Raising a lower bound with dressed operators: two C–C σ bonds of the molecule C1C2NC12

The molecule C₃H₅N (SMILES C1C2NC12, with its heavy atoms numbered from the left). Bond lengths in Å: C1–C2 1.50; C2–C4 1.45. We keep 4 electrons in 4 atom-centred combinations of RHF/6-31G* orbitals, and freeze the other 26. They are 1 = sp(C1→C2), 2 = sp(C2→C1), 3 = sp(C2→C4), 4 = sp(C4→C2).

Let a_p and b_p remove an up and a down electron from orbital p, and E_pq = a_p†a_q + b_p†b_q. Then H = Σ h_pq E_pq + ½ Σ (pq|rs) (E_pq E_rs − δ_qr E_ps) is defined by these rounded integrals, with h_pq = h_qp and (pq|rs) = (qp|rs) = (rs|pq). Any others are set to zero. That can drop small repulsion integrals, apart from their mean field, which we add to h. With that and the rounding, this H is only a model of the active space. Energies are in millihartree.
h11 = −1630, h22 = −1867, h33 = −1812, h44 = −1585, h12 = −431, h13 = −147, h14 = −120, h23 = −135, h24 = −124, h34 = −404
(11|11) = 763, (11|22) = 476, (11|33) = 379, (11|44) = 337, (22|22) = 788, (22|33) = 625, (22|44) = 367, (33|33) = 738, (33|44) = 450, (44|44) = 740
(12|12) = 14, (13|13) = 4, (14|14) = 3, (23|23) = 60, (24|24) = 3, (34|34) = 14
(11|12) = 13, (11|13) = 8, (11|14) = 6, (11|23) = 40, (11|24) = 6, (11|34) = 6, (22|12) = 19, (22|13) = 12, (22|14) = 5, (22|23) = 41, (22|24) = 13, (22|34) = −6, (33|12) = −2, (33|13) = 11, (33|14) = 5, (33|23) = 53, (33|24) = 12, (33|34) = 15, (44|12) = 3, (44|13) = 10, (44|14) = 3, (44|23) = 43, (44|24) = −5, (44|34) = 14
(12|13) = 2, (12|23) = 5, (12|34) = 2, (13|23) = 3, (14|23) = 4, (23|34) = 9

E₀ is the lowest energy of this finite-basis H for N↑ = 2 up and N↓ = 2 down electrons. Write u_p = a_p†a_p and d_p = b_p†b_p for the occupations. ⟨H⟩ is linear in the moments, the expectation values of normal-ordered products, which make up the reduced density matrices (RDMs). As H is real, we can take the state to be real, so that a product and its adjoint have the same moment. We also average every state over exchanging up and down, so that ⟨d1⟩ = ⟨u1⟩ and so on. Minimizing ⟨H⟩ over all values of the moments that meet a chosen set of necessary conditions is a semidefinite program, and gives a lower bound (the variational 2-RDM method, or bootstrap).

The N-representability conditions that we impose are:
- Sum rules: ⟨(N↑ − 2)X⟩ = ⟨(N↓ − 2)X⟩ = 0, where X is 1, a_p†a_q or b_p†b_q.
- The square O†O has ⟨O†O⟩ ≥ 0 for every real combination O of the operators in a chosen basis, so that their moment matrix ⟨A†B⟩ is positive semidefinite. It has a block for each way of changing N↑ and N↓, up to exchanging them: a†a (with b†b and 1), a†b, aa, ba, a†a†, a†b†, a and a†. Complete blocks give the P (pair), Q (hole pair) and G (particle–hole) conditions.

For a cubic operator O, the three-body terms cancel in the anticommutator {O†, O} = O†O + OO†, which we take as its square. So ⟨{O†, O}⟩ ≥ 0 is one more condition on the same moments (Erdahl). Cubic operators in the basis get blocks of their own, with entries ⟨{A†, B}⟩. The blocks are a†aa (with b†ba) and b†aa, which if complete give the T2 condition, and aaa and baa, which give T1.

This H is small enough to diagonalize, so we do that first. To make a trial state, we take the main kets of the exact lowest state, and optimize and round their amplitudes. This trial state, which we don't normalize, gives an upper bound. In its kets, pq creates the singlet pair a_p†b_q† + a_q†b_p†, and pp creates a_p†b_p†.
ψ = 500|12 34⟩ + 422|22 34⟩ + 410|12 44⟩ + 407|12 33⟩ + 401|11 34⟩ + 396|22 44⟩ + 372|11 33⟩ + 314|22 33⟩ + 290|11 44⟩ − 73|11 24⟩ − 69|13 44⟩ + 63|14 22⟩ − 61|11 23⟩ − 54|23 44⟩ + 52|14 33⟩ + 50|13 22⟩ + 37|24 33⟩ + 14|14 23⟩ − 10|33 44⟩
Its energy is U ≈ −5626.598, and its correlation energy, counted from the determinant of its most occupied natural orbitals, is 31. The orbitals hold 0.98, 1.02, 0.99 and 1.00 electrons, each rounded separately. By the gap we mean U minus the lower bound, and by a gain or loss a rise or fall of the lower bound. We also use E₀ to judge our progress and decide when to stop.

We start with every linear and quadratic operator in the basis. The bound is then −5627.678.

The solver's cost grows with the size of the moment matrix, so here we add dressed operators: fixed combinations of up to 5 terms, each of which takes only one row. To find candidates, we take the matrix that each cubic block would have if it were complete, as 1 − θ times its value at the minimizer plus θ times its value in ψ. We search it for small submatrices with a negative eigenvalue, and round the lowest eigenvectors of the most promising. There are three ways to use each: imposing only its own square, adding it to the basis as one operator, so that it can mix with the others in its block, and adding each of its terms separately. Each way includes the one before. At each step we try each candidate as one operator, and keep the one that gains most. Afterwards we compare the three ways for the winner and a random sample of the others. Choices are made before rounding, and ties or very near ties are broken arbitrarily. Gains, losses and computed bounds follow from the rounded gaps, so a very small gain or loss shows as zero. Moments, matrix entries, weights and other diagnostics are each rounded from unrounded values, so they can disagree in the last digits, or show as zero when small. Numbers are computed in floating point unless they are called proved. Proved bounds are rounded outwards, and the windows between them come from the printed numbers, as do percentages. By the minimizer we mean the optimal moments, taken near their analytic centre if they aren't unique.

The dual solution is a certificate: it writes ⟨H⟩ as the bound plus nonnegative terms, such as weighted squares. A term's slack is its value in ψ, so the slacks add up to the gap and show where the bound, or ψ, falls short. In a tight certificate, an operator's square can therefore have a large weight only if the operator nearly annihilates ψ. A certificate's split into squares isn't unique, so squares that we quote in different places can come from different splits.

Step 1. The gap is 1.080. We try 12 candidates, and show 5.
Terms with most slack, taking at most one from each block: the square of u4 + d4 + 0.91 u3 − 1.94 + … with weight 59 has 0.43.
The minimizer has ⟨a1†b1†b4a4⟩ = −0.0013 (0.0010 in ψ; coefficient 6 in ⟨H⟩, counting every term with this moment) and ⟨u3d4⟩ = 0.2951 (0.2936 in ψ). For A = b1†a4a3, B = b3†a4a1, C = b4†a3a1 and D = b2†a3a1,
⟨{A†, A}⟩ = ⟨u1⟩ − ⟨u1d3⟩ − ⟨u1d4⟩ + ⟨u3u4⟩ = 0.00446
⟨{A†, B}⟩ = −⟨a1†b1†b3a3⟩ = 0.00421, ⟨{B†, B}⟩ = ⟨u3⟩ + ⟨u1u4⟩ − ⟨u1d3⟩ − ⟨u3d4⟩ = 0.1822
⟨{A†, C}⟩ = ⟨a1†b1†b4a4⟩ = −0.00127, ⟨{B†, C}⟩ = −⟨a3†b3†b4a4⟩ = −0.1973, ⟨{C†, C}⟩ = ⟨u4⟩ + ⟨u1u3⟩ − ⟨u1d4⟩ − ⟨u3d4⟩ = 0.2213
⟨{A†, D}⟩ = ⟨a1†b1†b4a2⟩ = 0.0313, ⟨{B†, D}⟩ = −⟨a2†b4†b3a3⟩ = 0.0320, ⟨{C†, D}⟩ = ⟨a2†a4⟩ − ⟨d1a2†a4⟩ − ⟨d3a2†a4⟩ = −0.0010, ⟨{D†, D}⟩ = ⟨u2⟩ + ⟨u1u3⟩ − ⟨u1d2⟩ − ⟨u2d3⟩ = 0.223
So O = A + 0.45B + 0.4C − 0.2D has ⟨{O†, O}⟩ = −0.00069, against 0.00023 in ψ.
θ | O | ⟨{O†, O}⟩ | in ψ | gain from its square | as one operator | as separate terms
0 | b1†a2a1 + b1†a4a3 + 0.7 b3†a4a1 + 0.65 b4†a3a1 − 0.4 b2†a3a1 | −0.0024 | 0.00052 | 0.074 | 0.074 | 0.097
0 | b1†a4a3 + 0.45 b3†a4a1 + 0.4 b4†a3a1 − 0.2 b2†a3a1 | −0.00069 | 0.00023 | 0.033 | 0.033 | 0.040
0 | b3†a4a3 + 0.9 b3†a2a1 − 0.7 b1†a3a2 − 0.6 b2†a3a1 − 0.37 b4†a3a1 | −0.0019 | 0.00075 | 0.052 | 0.052 | 0.092
0.7 | b4a4a2 − 0.7 b1a2a1 − 0.64 b3a3a2 − 0.38 b4a3a1 − 0.2 b2a4a2 | −0.0014 | 0.00013 | 0.042 | 0.042 | 0.131
0.7 | b4a4a2 − 0.54 b3a3a2 − 0.46 b4a3a1 − 0.07 b2a4a2 | −0.00082 | 0.00016 | 0.069 | 0.069 | 0.070
We keep b1†a2a1 + b1†a4a3 + 0.7 b3†a4a1 + 0.65 b4†a3a1 − 0.4 b2†a3a1. To see why b3†a4a1 and b4†a3a1 go together, note that (b3†a4a1)†|12 33⟩ = −(b4†a3a1)†|12 44⟩. These kets have amplitudes 407 and 410 in ψ, so they cancel in the adjoint of b3†a4a1 + 0.99 b4†a3a1. Its square averages to 0.0089 in ψ, against 0.18 for b3†a4a1 alone.

Step 2. The gap is 1.006. We try 10 candidates, and show 5.
The minimizer has ⟨u3d4⟩ = 0.2952 (0.2936 in ψ) and ⟨a2†b3†b2a3⟩ = −0.0037 (−0.0024 in ψ; coefficient 120 in ⟨H⟩). For A = b3†a4a3, B = b2†a3a1, C = b2†a4a2 and D = b4†a3a1,
⟨{A†, A}⟩ = ⟨u3⟩ + ⟨u3u4⟩ − ⟨u3d3⟩ − ⟨u3d4⟩ = 0.00457
⟨{A†, B}⟩ = ⟨a1†b3†b2a4⟩ = 0.00183, ⟨{B†, B}⟩ = ⟨u2⟩ + ⟨u1u3⟩ − ⟨u1d2⟩ − ⟨u2d3⟩ = 0.2232
⟨{A†, C}⟩ = −⟨a2†b3†b2a3⟩ = 0.00368, ⟨{B†, C}⟩ = ⟨a1†a3†a4a2⟩ = 0.2510, ⟨{C†, C}⟩ = ⟨u2⟩ + ⟨u2u4⟩ − ⟨u2d2⟩ − ⟨u2d4⟩ = 0.2858
⟨{A†, D}⟩ = ⟨a1†b3†b4a4⟩ = 0.0320, ⟨{B†, D}⟩ = ⟨a2†a4⟩ − ⟨d1a2†a4⟩ − ⟨d3a2†a4⟩ = −0.0007, ⟨{C†, D}⟩ = 0, ⟨{D†, D}⟩ = ⟨u4⟩ + ⟨u1u3⟩ − ⟨u1d4⟩ − ⟨u3d4⟩ = 0.221
So O = A + 0.34B − 0.3C − 0.14D has ⟨{O†, O}⟩ = −0.00064, against 0.00021 in ψ.
θ | O | ⟨{O†, O}⟩ | in ψ | gain from its square | as one operator | as separate terms
0 | b3†a4a3 + 0.34 b2†a3a1 − 0.3 b2†a4a2 − 0.14 b4†a3a1 | −0.00064 | 0.00021 | 0.072 | 0.088 | 0.116
0.7 | b3†a4a3 + 0.26 b2†a3a1 − 0.24 b2†a4a2 − 0.14 b4†a3a1 | −0.00058 | 0.00014 | 0.081 | 0.093 | 0.116
0 | b4a2a1 + b1a3a1 − 0.5 b2a4a1 − 0.5 b2a3a2 + 0.04 b2a4a2 | −0.0016 | 0.00020 | 0.023 | 0.023 | 0.023
0.7 | b3a2a1 − 0.26 b2a4a2 + 0.24 b2a3a1 + 0.14 b4a4a2 | −0.00058 | 0.00014 | 0.081 | 0.081 | 0.087
0 | b3a3a1 − b2a4a3 − 0.5 b4a4a1 − 0.5 b4a3a2 | −0.0015 | 0.00021 | 0.019 | 0.019 | 0.019
We keep b3†a4a3 + 0.26 b2†a3a1 − 0.24 b2†a4a2 − 0.14 b4†a3a1. Note that b3†a4a3|13 44⟩ = −b4†a3a1|11 33⟩. These kets have amplitudes −69 and 372 in ψ, so they cancel in b3†a4a3 − 0.19 b4†a3a1. Its square averages to 0.00074 in ψ, against 0.0050 for b3†a4a3 alone.

Step 3. The gap is 0.913. We try 8 candidates, and show 6.
The minimizer has ⟨a1†b2†b3a4⟩ = 0.004 (−0.001 in ψ; coefficient 16 in ⟨H⟩) and ⟨a1†b1†b3a3⟩ = −0.0059 (−0.0029 in ψ; coefficient 8 in ⟨H⟩). For A = b4a4a2, B = b1a2a1, C = b4a3a1 and D = b3a3a2,
⟨{A†, A}⟩ = 1 − ⟨u2⟩ − 2⟨u4⟩ + ⟨u2u4⟩ + ⟨u2d4⟩ + ⟨u4d4⟩ = 0.22168
⟨{A†, B}⟩ = −⟨a1†b1†b4a4⟩ = 0.00198, ⟨{B†, B}⟩ = 1 − 2⟨u1⟩ − ⟨u2⟩ + ⟨u1u2⟩ + ⟨u1d1⟩ + ⟨u1d2⟩ = 0.0045
⟨{A†, C}⟩ = ⟨a1†a3†a4a2⟩ = 0.25088, ⟨{B†, C}⟩ = ⟨a1†b2†b3a4⟩ = 0.0038, ⟨{C†, C}⟩ = 1 − ⟨u1⟩ − ⟨u3⟩ − ⟨u4⟩ + ⟨u1u3⟩ + ⟨u1d4⟩ + ⟨u3d4⟩ = 0.2867
⟨{A†, D}⟩ = ⟨a3†b3†b4a4⟩ = 0.19758, ⟨{B†, D}⟩ = −⟨a1†b1†b3a3⟩ = 0.0059, ⟨{C†, D}⟩ = ⟨a1†b4†b3a2⟩ = 0.2205, ⟨{D†, D}⟩ = 1 − ⟨u2⟩ − 2⟨u3⟩ + ⟨u2u3⟩ + ⟨u2d3⟩ + ⟨u3d3⟩ = 0.1824
So O = A + 0.6B − 0.5C − 0.5D has ⟨{O†, O}⟩ = −0.0011, against 0.00041 in ψ.
θ | O | ⟨{O†, O}⟩ | in ψ | gain from its square | as one operator | as separate terms
0.7 | b4†a3a1 − 0.6 b1†a4a3 + 0.53 b3†a4a1 − 0.47 b4†a4a2 − 0.04 b2†a4a1 | −0.0013 | 0.00011 | 0.125 | 0.235 | 0.322
0 | b4†a2a1 − 0.4 b1†a4a2 + 0.36 b1†a3a1 − 0.15 b3†a4a2 | −0.00079 | 0.00038 | 0.153 | 0.158 | 0.212
0 | b4a4a3 + 0.4 b1a3a1 − 0.35 b1a4a2 + 0.13 b3a4a2 | −0.00077 | 0.00033 | 0.149 | 0.149 | 0.185
0.7 | b4a4a2 + 0.6 b1a2a1 − 0.53 b3a3a2 − 0.47 b4a3a1 + 0.04 b2a3a2 | −0.0013 | 0.00011 | 0.125 | 0.125 | 0.153
0 | b4a4a3 + 0.4 b1a3a1 − 0.36 b1a4a2 + 0.15 b3a3a1 | −0.00079 | 0.00038 | 0.153 | 0.153 | 0.160
0 | b4a4a2 + 0.6 b1a2a1 − 0.5 b4a3a1 − 0.5 b3a3a2 | −0.0011 | 0.00041 | 0.090 | 0.090 | 0.111
We keep b4†a3a1 − 0.6 b1†a4a3 + 0.53 b3†a4a1 − 0.47 b4†a4a2 − 0.04 b2†a4a1. Note that (b4†a3a1)†|22 44⟩ = (b4†a4a2)†|12 34⟩. These kets have amplitudes 396 and 500 in ψ, so they cancel in the adjoint of b4†a3a1 − 0.79 b4†a4a2. Its square averages to 0.0052 in ψ, against 0.22 for b4†a3a1 alone.

Step 4. The gap is 0.678. We try 10 candidates, and show 5.
Slack in each block or other part of the certificate, leaving out any that rounds to zero: a†a 0.34, a†b 0.02, aa 0.01, ba 0.05, a†a† 0.01, a†b† 0.06, b†aa 0.19.
The minimizer has ⟨u4⟩ = 0.5041 (0.5021 in ψ) and ⟨u3d3⟩ = 0.1999 (0.2022 in ψ). For A = b3a4a3, B = b1a4a1, C = b2a4a2 and D = b4a3a1,
⟨{A†, A}⟩ = 1 − 2⟨u3⟩ − ⟨u4⟩ + ⟨u3u4⟩ + ⟨u3d3⟩ + ⟨u3d4⟩ = 0.00461
⟨{A†, B}⟩ = ⟨a1†b1†b3a3⟩ = −0.00444, ⟨{B†, B}⟩ = 1 − 2⟨u1⟩ − ⟨u4⟩ + ⟨u1u4⟩ + ⟨u1d1⟩ + ⟨u1d4⟩ = 0.1840
⟨{A†, C}⟩ = ⟨a2†b2†b3a3⟩ = −0.00157, ⟨{B†, C}⟩ = ⟨a1†b1†b2a2⟩ = 0.19988, ⟨{C†, C}⟩ = 1 − 2⟨u2⟩ − ⟨u4⟩ + ⟨u2u4⟩ + ⟨u2d2⟩ + ⟨u2d4⟩ = 0.2258
⟨{A†, D}⟩ = −⟨a1†b4†b3a4⟩ = −0.03537, ⟨{B†, D}⟩ = ⟨a1†b4†b3a4⟩ = 0.0354, ⟨{C†, D}⟩ = 0, ⟨{D†, D}⟩ = 1 − ⟨u1⟩ − ⟨u3⟩ − ⟨u4⟩ + ⟨u1u3⟩ + ⟨u1d4⟩ + ⟨u3d4⟩ = 0.2868
So O = A − 0.4B + 0.37C + 0.17D has ⟨{O†, O}⟩ = −0.00036, against 0.00040 in ψ.
θ | O | ⟨{O†, O}⟩ | in ψ | gain from its square | as one operator | as separate terms
0 | b3†a2a1 − 0.4 b1†a3a2 − 0.37 b2†a3a1 − 0.17 b4†a4a2 | −0.00036 | 0.00040 | 0.020 | 0.044 | 0.095
0.7 | b2†a3a1 + 0.62 b1†a3a2 + 0.4 b1†a4a1 + 0.15 b4†a3a1 + 0.05 b2†a4a1 | −0.00063 | 0.000047 | 0.086 | 0.157 | 0.267
0 | b2†a4a3 − b3†a4a2 − 0.7 b4†a3a2 − 0.3 b4†a4a1 − 0.26 b1†a3a1 | −0.0013 | 0.00053 | 0.039 | 0.042 | 0.168
0 | b3a4a3 − 0.4 b1a4a1 + 0.37 b2a4a2 + 0.17 b4a3a1 | −0.00036 | 0.00040 | 0.020 | 0.020 | 0.028
0 | b4a4a2 − 0.54 b3a3a2 − 0.46 b3a4a1 + 0.2 b4a4a3 − 0.12 b2a3a1 | −0.00058 | 0.00018 | 0.056 | 0.056 | 0.063
We keep b2†a3a1 + 0.62 b1†a3a2 + 0.4 b1†a4a1 + 0.15 b4†a3a1 + 0.05 b2†a4a1. Note that (b2†a3a1)†|22 44⟩ = −(b1†a4a1)†|12 34⟩. These kets have amplitudes 396 and 500 in ψ, so they cancel in the adjoint of b2†a3a1 + 0.79 b1†a4a1. Its square averages to 0.010 in ψ, against 0.22 for b2†a3a1 alone.

Step 5. The gap is 0.521. We try 10 candidates, and show 5.
The minimizer has ⟨u2d4⟩ = 0.274 (0.269 in ψ). For A = b2†a4a3, B = b4†a3a2, C = b3†a4a2 and D = b1†a4a2,
⟨{A†, A}⟩ = ⟨u2⟩ − ⟨u2d3⟩ − ⟨u2d4⟩ + ⟨u3u4⟩ = 0.00452
⟨{A†, B}⟩ = ⟨a2†b2†b4a4⟩ = −0.00421, ⟨{B†, B}⟩ = ⟨u4⟩ + ⟨u2u3⟩ − ⟨u2d4⟩ − ⟨u3d4⟩ = 0.1827
⟨{A†, C}⟩ = −⟨a2†b2†b3a3⟩ = 0.00118, ⟨{B†, C}⟩ = −⟨a3†b3†b4a4⟩ = −0.1984, ⟨{C†, C}⟩ = ⟨u3⟩ + ⟨u2u4⟩ − ⟨u2d3⟩ − ⟨u3d4⟩ = 0.2236
⟨{A†, D}⟩ = −⟨a1†b3†b2a2⟩ = 0.03155, ⟨{B†, D}⟩ = −⟨a1†b3†b4a4⟩ = −0.0309, ⟨{C†, D}⟩ = ⟨a1†a3⟩ − ⟨d2a1†a3⟩ − ⟨d4a1†a3⟩ = −0.0006, ⟨{D†, D}⟩ = ⟨u1⟩ − ⟨u1d2⟩ − ⟨u1d4⟩ + ⟨u2u4⟩ = 0.2258
So O = A − 0.4B − 0.36C − 0.2D has ⟨{O†, O}⟩ = −0.00051, against 0.00022 in ψ.
θ | O | ⟨{O†, O}⟩ | in ψ | gain from its square | as one operator | as separate terms
0 | b2†a4a3 − 0.4 b3†a4a2 − 0.4 b4†a3a2 + 0.17 b2†a3a2 | −0.00044 | 0.00036 | 0.014 | 0.024 | 0.179
0.7 | b2†a4a3 − 0.95 b3†a4a2 − 0.63 b4†a3a2 + 0.34 b3†a3a1 − 0.23 b1†a4a2 | −0.0012 | 0.00011 | 0.029 | 0.031 | 0.185
0 | b2†a4a3 − 0.4 b4†a3a2 − 0.36 b3†a4a2 − 0.2 b1†a4a2 | −0.00051 | 0.00022 | 0.021 | 0.026 | 0.142
0 | b2a2a1 + 0.4 b3a3a1 − 0.4 b4a4a1 + 0.17 b2a4a1 | −0.00044 | 0.00036 | 0.014 | 0.014 | 0.022
0 | b2a2a1 − 0.4 b4a4a1 + 0.36 b3a3a1 + 0.2 b1a3a1 | −0.00051 | 0.00022 | 0.021 | 0.021 | 0.027
We keep b2†a4a3 − 0.95 b3†a4a2 − 0.63 b4†a3a2 + 0.34 b3†a3a1 − 0.23 b1†a4a2. Note that b2†a4a3|13 44⟩ = −b1†a4a2|22 44⟩. These kets have amplitudes −69 and 396 in ψ, so they cancel in b2†a4a3 − 0.17 b1†a4a2. Its square averages to 0.00031 in ψ, against 0.0049 for b2†a4a3 alone.

Step 6. The gap is 0.490. We try 8 candidates, and show 5.
Slack by part: a†a 0.184, a†b 0.015, aa 0.012, ba 0.019, a†a† 0.012, a†b† 0.025, b†aa 0.223.
Terms with most slack: the square of b1†a4a3 + 0.7 b1†a2a1 + 0.33 b3†a4a3 + 0.23 b4†a4a2 + … with weight 391 has 0.13; the square of u3 + d3 + 0.57 u4 − 1.54 + … with weight 232 has 0.07.
θ | O | ⟨{O†, O}⟩ | in ψ | gain from its square | as one operator | as separate terms
0.7 | b3†a4a2 + 0.56 b4†a3a2 − 0.44 b3†a3a1 + 0.07 b1†a3a1 + 0.02 b4†a3a1 | −0.00028 | 0.000047 | 0.074 | 0.096 | 0.194
0 | b4†a3a1 − 0.96 b4†a4a2 + 0.47 b3†a4a1 − 0.44 b3†a3a2 + 0.03 b4†a4a1 | −0.00056 | 0.00020 | 0.051 | 0.088 | 0.185
0 | b3†a4a2 + 0.5 b2†a4a3 − 0.5 b3†a3a1 + 0.5 b4†a3a2 + 0.2 b3†a2a1 | −0.00036 | 0.00019 | 0.039 | 0.084 | 0.187
0 | b3a3a1 − 0.5 b2a2a1 − 0.5 b4a4a1 − 0.5 b3a4a2 + 0.03 b4a3a1 | −0.00043 | 0.00016 | 0.052 | 0.052 | 0.066
0.7 | b3a3a1 − 0.56 b4a4a1 − 0.44 b3a4a2 + 0.07 b1a4a2 + 0.02 b4a4a2 | −0.00028 | 0.000047 | 0.074 | 0.074 | 0.079
We keep b3†a4a2 + 0.56 b4†a3a2 − 0.44 b3†a3a1 + 0.07 b1†a3a1 + 0.02 b4†a3a1.

Step 7. The gap is 0.394. We try 6 candidates, and show 5.
The minimizer has ⟨u1d3⟩ = 0.2571 (0.2556 in ψ). For A = b4†a2a1, B = b1†a4a3, C = b3†a3a1 and D = b2†a3a1,
⟨{A†, A}⟩ = ⟨u4⟩ + ⟨u1u2⟩ − ⟨u1d4⟩ − ⟨u2d4⟩ = 0.00476
⟨{A†, B}⟩ = 0, ⟨{B†, B}⟩ = ⟨u1⟩ − ⟨u1d3⟩ − ⟨u1d4⟩ + ⟨u3u4⟩ = 0.00454
⟨{A†, C}⟩ = −⟨a2†b3†b4a3⟩ = 0.03686, ⟨{B†, C}⟩ = ⟨a1†b1†b4a3⟩ = 0.00017, ⟨{C†, C}⟩ = ⟨u3⟩ + ⟨u1u3⟩ − ⟨u1d3⟩ − ⟨u3d3⟩ = 0.2868
⟨{A†, D}⟩ = −⟨a2†b2†b4a3⟩ = −0.00173, ⟨{B†, D}⟩ = ⟨a1†b1†b4a2⟩ = 0.03142, ⟨{C†, D}⟩ = ⟨a2†a3⟩ − ⟨d1a2†a3⟩ − ⟨d3a2†a3⟩ = −0.0025, ⟨{D†, D}⟩ = ⟨u2⟩ + ⟨u1u3⟩ − ⟨u1d2⟩ − ⟨u2d3⟩ = 0.224
So O = A − 0.7B − 0.13C + 0.1D has ⟨{O†, O}⟩ = −0.00016, against 0.000075 in ψ.
θ | O | ⟨{O†, O}⟩ | in ψ | gain from its square | as one operator | as separate terms
0 | b4†a2a1 − 0.9 b1†a4a3 + 0.2 b2†a2a1 + 0.14 b2†a3a1 − 0.13 b3†a3a1 | −0.00032 | 0.000043 | 0.058 | 0.113 | 0.189
0 | b4†a2a1 − 0.7 b1†a4a3 − 0.13 b3†a3a1 + 0.1 b2†a3a1 | −0.00016 | 0.000075 | 0.026 | 0.084 | 0.126
0 | b4a4a3 + 0.6 b2a4a3 + 0.15 b3a4a2 + 0.1 b2a3a2 − 0.03 b2a4a2 | −0.00018 | 0.00013 | 0.014 | 0.014 | 0.016
0 | b4a4a3 − 0.9 b1a2a1 + 0.2 b2a4a3 − 0.14 b2a4a2 + 0.13 b3a4a2 | −0.00032 | 0.000043 | 0.058 | 0.058 | 0.073
0 | b4a4a3 − 0.7 b1a2a1 + 0.13 b3a4a2 − 0.1 b2a4a2 | −0.00016 | 0.000075 | 0.026 | 0.026 | 0.028
We keep b4†a2a1 − 0.9 b1†a4a3 + 0.2 b2†a2a1 + 0.14 b2†a3a1 − 0.13 b3†a3a1.

Step 8. The gap is 0.281. We try 6 candidates, and show 5.
Terms with most slack: the square of b3†a4a3 + 0.64 b2†a3a1 − 0.42 b3†a4a2 − 0.25 b4†a2a1 + … with weight 247 has 0.06; the square of u1 + d1 + 0.74 u4 − 1.67 + … with weight 262 has 0.05; the square of a4a3 − 0.63 a2a1 + 0.09 a3a2 − 0.03 a4a2 + … with weight 174 has 0.014.
θ | O | ⟨{O†, O}⟩ | in ψ | gain from its square | as one operator | as separate terms
0 | b2†a3a1 + 0.5 b1†a3a2 − 0.5 b2†a4a2 + 0.5 b3†a2a1 + 0.3 b4†a4a3 | −0.00023 | 0.00053 | 0.004 | 0.018 | 0.100
0 | b1†a4a3 − 0.7 b4†a4a3 − 0.2 b2†a4a3 − 0.14 b2†a3a1 + 0.09 b3†a3a1 | −0.00021 | 0.000075 | 0.020 | 0.046 | 0.113
0 | b2†a2a1 + 0.28 b3†a4a2 − 0.26 b3†a3a1 − 0.14 b1†a4a2 + 0.02 b2†a3a1 | −0.000079 | 0.00012 | 0.011 | 0.031 | 0.098
0 | b1a2a1 − 0.7 b4a2a1 − 0.2 b2a2a1 + 0.14 b2a4a2 − 0.09 b3a4a2 | −0.00021 | 0.000075 | 0.020 | 0.020 | 0.023
0 | b2a4a3 − 0.28 b3a3a1 + 0.26 b3a4a2 + 0.14 b1a3a1 − 0.02 b2a4a2 | −0.000079 | 0.00012 | 0.011 | 0.011 | 0.012
We keep b1†a4a3 − 0.7 b4†a4a3 − 0.2 b2†a4a3 − 0.14 b2†a3a1 + 0.09 b3†a3a1.

Step 9. The gap is 0.235. We try 6 candidates, and show 5.
The minimizer has ⟨u3⟩ = 0.4998 (0.4966 in ψ) and ⟨u1⟩ = 0.4927 (0.4898 in ψ). For A = b1a4a3, B = b3a3a2, C = b2a3a1 and D = b4a3a1,
⟨{A†, A}⟩ = 1 − ⟨u1⟩ − ⟨u3⟩ − ⟨u4⟩ + ⟨u1d3⟩ + ⟨u1d4⟩ + ⟨u3u4⟩ = 0.004855
⟨{A†, B}⟩ = −⟨a1†b4†b2a3⟩ = 0.00575, ⟨{B†, B}⟩ = 1 − ⟨u2⟩ − 2⟨u3⟩ + ⟨u2u3⟩ + ⟨u2d3⟩ + ⟨u3d3⟩ = 0.1835
⟨{A†, C}⟩ = −⟨a1†b2†b1a4⟩ = −0.03637, ⟨{B†, C}⟩ = ⟨a1†b2†b3a2⟩ = −0.0348, ⟨{C†, C}⟩ = 1 − ⟨u1⟩ − ⟨u2⟩ − ⟨u3⟩ + ⟨u1u3⟩ + ⟨u1d2⟩ + ⟨u2d3⟩ = 0.2847
⟨{A†, D}⟩ = −⟨a1†b4†b1a4⟩ = 0.00361, ⟨{B†, D}⟩ = ⟨a1†b4†b3a2⟩ = 0.2210, ⟨{C†, D}⟩ = −⟨a2†a4⟩ + ⟨d1a2†a4⟩ + ⟨d3a2†a4⟩ = −0.0001, ⟨{D†, D}⟩ = 1 − ⟨u1⟩ − ⟨u3⟩ − ⟨u4⟩ + ⟨u1u3⟩ + ⟨u1d4⟩ + ⟨u3d4⟩ = 0.2864
So O = A + 0.16B + 0.15C − 0.14D has ⟨{O†, O}⟩ = −0.000077, against 0.00011 in ψ.
θ | O | ⟨{O†, O}⟩ | in ψ | gain from its square | as one operator | as separate terms
0 | b4†a2a1 − 0.95 b4†a4a2 − 0.92 b3†a3a2 + 0.12 b4†a4a1 − 0.11 b1†a4a1 | −0.00016 | 0.00023 | 0.002 | 0.034 | 0.092
0 | b3†a2a1 − 0.8 b1†a2a1 + 0.2 b4†a2a1 − 0.13 b4†a4a2 + 0.12 b2†a3a1 | −0.00017 | 0.00012 | 0.009 | 0.046 | 0.100
0 | b4a4a3 + 0.95 b4a3a1 − 0.92 b3a4a1 + 0.12 b4a3a2 − 0.11 b1a3a2 | −0.00016 | 0.00023 | 0.002 | 0.002 | 0.002
0 | b3a4a3 − 0.8 b1a4a3 + 0.2 b4a4a3 + 0.13 b4a3a1 − 0.12 b2a4a2 | −0.00017 | 0.00012 | 0.009 | 0.009 | 0.010
0 | b1a4a3 + 0.16 b3a3a2 + 0.15 b2a3a1 − 0.14 b4a3a1 | −0.000077 | 0.00011 | 0.004 | 0.004 | 0.005
We keep b3†a2a1 − 0.8 b1†a2a1 + 0.2 b4†a2a1 − 0.13 b4†a4a2 + 0.12 b2†a3a1.

Step 10. The gap is 0.189. We try 4 candidates.
Slack by part: a†a 0.067, a†b 0.011, aa 0.005, ba 0.011, a†a† 0.005, a†b† 0.005, b†aa 0.085.
θ | O | ⟨{O†, O}⟩ | in ψ | gain from its square | as one operator | as separate terms
0 | b2†a4a3 − 0.9 b3†a4a3 − 0.14 b1†a4a2 + 0.12 b4†a4a2 + 0.1 b1†a2a1 | −0.000083 | 0.000076 | 0.005 | 0.032 | 0.072
0 | b3†a2a1 − 0.7 b3†a4a3 + 0.04 b3†a4a1 + 0.02 b3†a4a2 | −0.000033 | 0.000022 | 0.007 | 0.038 | 0.067
0 | b2a2a1 − 0.9 b3a2a1 + 0.14 b1a3a1 − 0.12 b4a3a1 + 0.1 b1a4a3 | −0.000083 | 0.000076 | 0.005 | 0.005 | 0.005
0 | b3a4a3 − 0.7 b3a2a1 + 0.04 b3a3a2 − 0.02 b3a3a1 | −0.000033 | 0.000022 | 0.007 | 0.007 | 0.007
We keep b3†a2a1 − 0.7 b3†a4a3 + 0.04 b3†a4a1 + 0.02 b3†a4a2.

With 10 dressed operators, the bound is −5626.749 and the gap is 0.151. We stop here, because our limited search finds no candidate that gains much, though a wider one might. The operators' squares alone would leave a gap of 0.435, and their separate terms (21 operators) would leave 0.079.
For comparison, a greedy search with up to 10 plain operators, which also adds many operators at once and prunes them, picks these, with the gap after each: b1†a3a1, b1†a3a2, b1†a4a2, b2†a2a1, b2†a4a1, b2†a4a2, b2†a4a3, b3†a3a1 and b4†a3a2 → 0.475; b2†a3a2 → 0.314.

Completing every cubic block would leave a gap of 0.026.

The sum-of-squares certificate for the conditions that we chose, rounded to rational numbers and verified in exact arithmetic, proves E₀ ≥ −5626.750. These are some of its main squares:
weight | operator | slack
527 | u1 + 0.75 u4 − 0.48 a1†a2 − 1.3 + … | 0.033
499 | d1 + 0.72 d4 − 0.5 b1†b2 − 1.05 + … | 0.024
127 | a3†b3 − 0.82 a3†b4 + 0.78 a4†b3 − 0.32 a4†b4 + … | 0.005
122 | b1a1 + 0.88 b2a2 − 0.78 b2a1 − 0.78 b1a2 + … | 0.009
89 | b4a4 + 0.94 b3a3 − 0.81 b4a3 − 0.81 b3a4 + … | 0.005
80 | a4†a3 + 0.9 u3 − 0.9 a3†a4 − 0.78 b4†b3 + … | 0.010
The operator u1 − a1†a2 takes an electron from the antibonding combination of sp(C1→C2) and sp(C2→C1), φ1 − φ2 (where φ_p is orbital p), which holds only 0.015 up electrons. So its square averages to only 0.024 in ψ, against 0.49 for u1 alone.

With the trial state, we have proved −5626.750 ≤ E₀ ≤ −5626.598, a window of 0.152, or 0.49% of ψ's correlation energy. Our earlier diagonalization gave E₀ ≈ −5626.619, so the lower bound is off by 0.131 and the upper by 0.021.